Does a stack of four dielectric layers reflect at every angle up to 90°?

An infinite stack of period 1 has thicknesses d = 0.3, 0.2, 0.3 and 0.2 and permittivities ε = 2.5, 12.5, 2 and 4. Let ν be the period over the vacuum wavelength, and λ = (2πν)². Light that has angle θ in vacuum obeys −(p u′)′ = λ w u, with p = 1 and w = ε − sin²θ for TE waves, or p = 1/ε and w = 1 − sin²θ/ε for TM waves. The first gap runs from ν₁ to ν₂. Is any frequency in it for both polarizations and all θ ≤ 90°?

Bounds are rounded outwards (lower ones down, upper ones up). Percentages come from the printed numbers.

As θ grows w falls, so by min–max every edge rises, and only ν₂ at 0° and ν₁ at 90° matter. At 0° the two polarizations have the same bands, so start there with TE. The edges are the two lowest antiperiodic eigenvalues λⱼ = 1/xⱼ, and by Hadamard's theorem the period's transfer matrix has (2 + tr T)/4 = Π(1 − λxⱼ). A layer with r = d/p, m = wd and φ² = λrm multiplies (u, pu′) by [[cos φ, r sin φ/φ], [−λm sin φ/φ, cos φ]]. The running product T is a power series with exact rational coefficients, shown here cut short and rounded:

through layer | r | m | T₁₁ | T₁₂ | T₂₁ | T₂₂
1 | 0.3 | 0.75 | 1 − 0.1125λ + 0.0021094λ² | 0.3 − 0.01125λ | −0.75λ + 0.028125λ² | 1 − 0.1125λ + 0.0021094λ²
2 | 0.2 | 2.5 | 1 − 0.5125λ + 0.058776λ² | 0.5 − 0.12542λ | −3.25λ + 0.70521λ² | 1 − 1.1125λ + 0.13128λ²
3 | 0.3 | 0.6 | 1 − 1.5775λ + 0.34706λ² | 0.8 − 0.51317λ | −3.85λ + 1.3232λ² | 1 − 1.5025λ + 0.31700λ²
4 | 0.2 | 0.8 | 1 − 2.4275λ + 0.75951λ² | 1 − 0.883λ | −4.65λ + 2.9145λ² | 1 − 2.2225λ + 0.86587λ²

The full, unrounded product has
(2 + tr T)/4 ≈ 1 − 1.1625 λ + 0.406343 λ² − 0.0550791 λ³ + 0.00396945 λ⁴ − 0.000177611 λ⁵ + …

The xⱼ are the Green's operator's eigenvalues, all positive, and Newton's identities give its traces sₙ = Σ xⱼⁿ:
s₁ = Σr Σm/4 = 1×4.65/4 = 1.1625
s₂ ≈ 1.1625 s₁ − 0.406343 × 2 ≈ 0.538720
s₃ ≈ 1.1625 s₂ − 0.406343 s₁ + 0.0550791 × 3 ≈ 0.319126
s₄ ≈ 1.1625 s₃ − 0.406343 s₂ + 0.0550791 s₁ − 0.00396945 × 4 ≈ 0.200231
s₅ ≈ 1.1625 s₄ − 0.406343 s₃ + 0.0550791 s₂ − 0.00396945 s₁ + 0.000177611 × 5 ≈ 0.129040

Since x₁ ≤ s₁, ν₁ ≥ 0.147 (Lyapunov, Krein). The ratio sₙ/sₙ₋₁ bounds x₁ from below, being a weighted mean of the xⱼ. Likewise the roots of (s₃ − xs₂)(s₅ − xs₄) = (s₄ − xs₃)² are Ritz values, and bound x₁ and x₂ from below. From these s₂ to s₅, x² − 0.93205x + 0.18045 ≈ 0, so x₁ ≥ 0.65767 and x₂ ≥ 0.274. Each leaves less of s₅ for the other: x₁⁵ + x₂⁵ ≤ s₅, with x₂ ≤ x₁, gives x₁ ≤ 0.66237 and x₂ ≤ 0.360. The exact traces confirm all four. Without rounding, in terms of ν = 1/(2π√x), and ending at other traces, against a true gap of about 0.089374 (uncertified, from the roots of 2 + tr T):

last trace | ν₁ | ν₂ | share of the gap proved
1 | ≥ 0.147 | ≥ 0.208 | none
2 | [0.185, 0.234] | ≥ 0.220 | none
3 | [0.192, 0.207] | ≥ 0.229 | 24.6%
4 | [0.1946, 0.1996] | [0.240, 0.465] | 45.2%
5 | [0.19555, 0.19626] | [0.265, 0.304] | 76.9%
6 | [0.195753, 0.195806] | [0.2809, 0.2877] | 95.2%
7 | [0.1957694, 0.1957731] | [0.2844, 0.2855] | 99.2%
8 | [0.1957705, 0.1957709] | [0.28504, 0.28520] | 99.9%
9 | [0.1957706, 0.1957707] | [0.285130, 0.285153] | 99.98%

For TM at 90°:

through layer | r | m | T₁₁ | T₁₂ | T₂₁ | T₂₂
1 | 0.75 | 0.18 | 1 − 0.0675λ + 0.00075938λ² | 0.75 − 0.016875λ | −0.18λ + 0.00405λ² | 1 − 0.0675λ + 0.00075938λ²
2 | 2.5 | 0.184 | 1 − 0.7475λ + 0.069726λ² | 3.25 − 0.54979λ | −0.364λ + 0.071977λ² | 1 − 0.4355λ + 0.038786λ²
3 | 0.6 | 0.15 | 1 − 1.0109λ + 0.15016λ² | 3.85 − 0.96634λ | −0.514λ + 0.20273λ² | 1 − 0.968λ + 0.14850λ²
4 | 0.8 | 0.15 | 1 − 1.4821λ + 0.38183λ² | 4.65 − 1.9877λ | −0.664λ + 0.38821λ² | 1 − 1.6055λ + 0.36368λ²

The full, unrounded product has
(2 + tr T)/4 ≈ 1 − 0.7719 λ + 0.186377 λ² − 0.0178552 λ³ + 0.000914170 λ⁴ − 2.90975×10⁻⁵ λ⁵ + …

s₁ = Σr Σm/4 = 4.65×0.664/4 = 0.7719
s₂ ≈ 0.7719 s₁ − 0.186377 × 2 ≈ 0.223076
s₃ ≈ 0.7719 s₂ − 0.186377 s₁ + 0.0178552 × 3 ≈ 0.0818936
s₄ ≈ 0.7719 s₃ − 0.186377 s₂ + 0.0178552 s₁ − 0.000914170 × 4 ≈ 0.0317632
s₅ ≈ 0.7719 s₄ − 0.186377 s₃ + 0.0178552 s₂ − 0.000914170 s₁ + 2.90975×10⁻⁵ × 5 ≈ 0.0126778

From these s₂ to s₅, x² − 0.59863x + 0.077378 ≈ 0, so x₁ ≥ 0.40982 and x₂ ≥ 0.188. Then x₁ ≤ 0.41590 and x₂ ≤ 0.257. The exact traces confirm all four. Without rounding, in terms of ν = 1/(2π√x), and ending at other traces, against a true gap of about 0.09036:

last trace | ν₁ | ν₂ | share of the gap proved
1 | ≥ 0.181 | ≥ 0.256 | none
2 | [0.231, 0.297] | ≥ 0.275 | none
3 | [0.241, 0.263] | ≥ 0.281 | 19.9%
4 | [0.2449, 0.2540] | [0.291, 0.595] | 40.9%
5 | [0.2468, 0.2487] | [0.314, 0.367] | 72.3%
6 | [0.24734, 0.24752] | [0.3321, 0.3416] | 93.6%
7 | [0.247399, 0.247414] | [0.3368, 0.3384] | 98.9%
8 | [0.2474037, 0.2474049] | [0.33762, 0.33785] | 99.8%
9 | [0.2474041, 0.2474043] | [0.337743, 0.337778] | 99.98%

So ν₁ at 90° lies in [0.2474041, 0.2474043] for TM, and nine traces likewise put it in [0.21184, 0.21185] for TE, against [0.285130, 0.285153] for ν₂ at 0°. Hence 0.2474043 < ν < 0.285130 is in the gap throughout, which is 42% of the gap proved at 0°.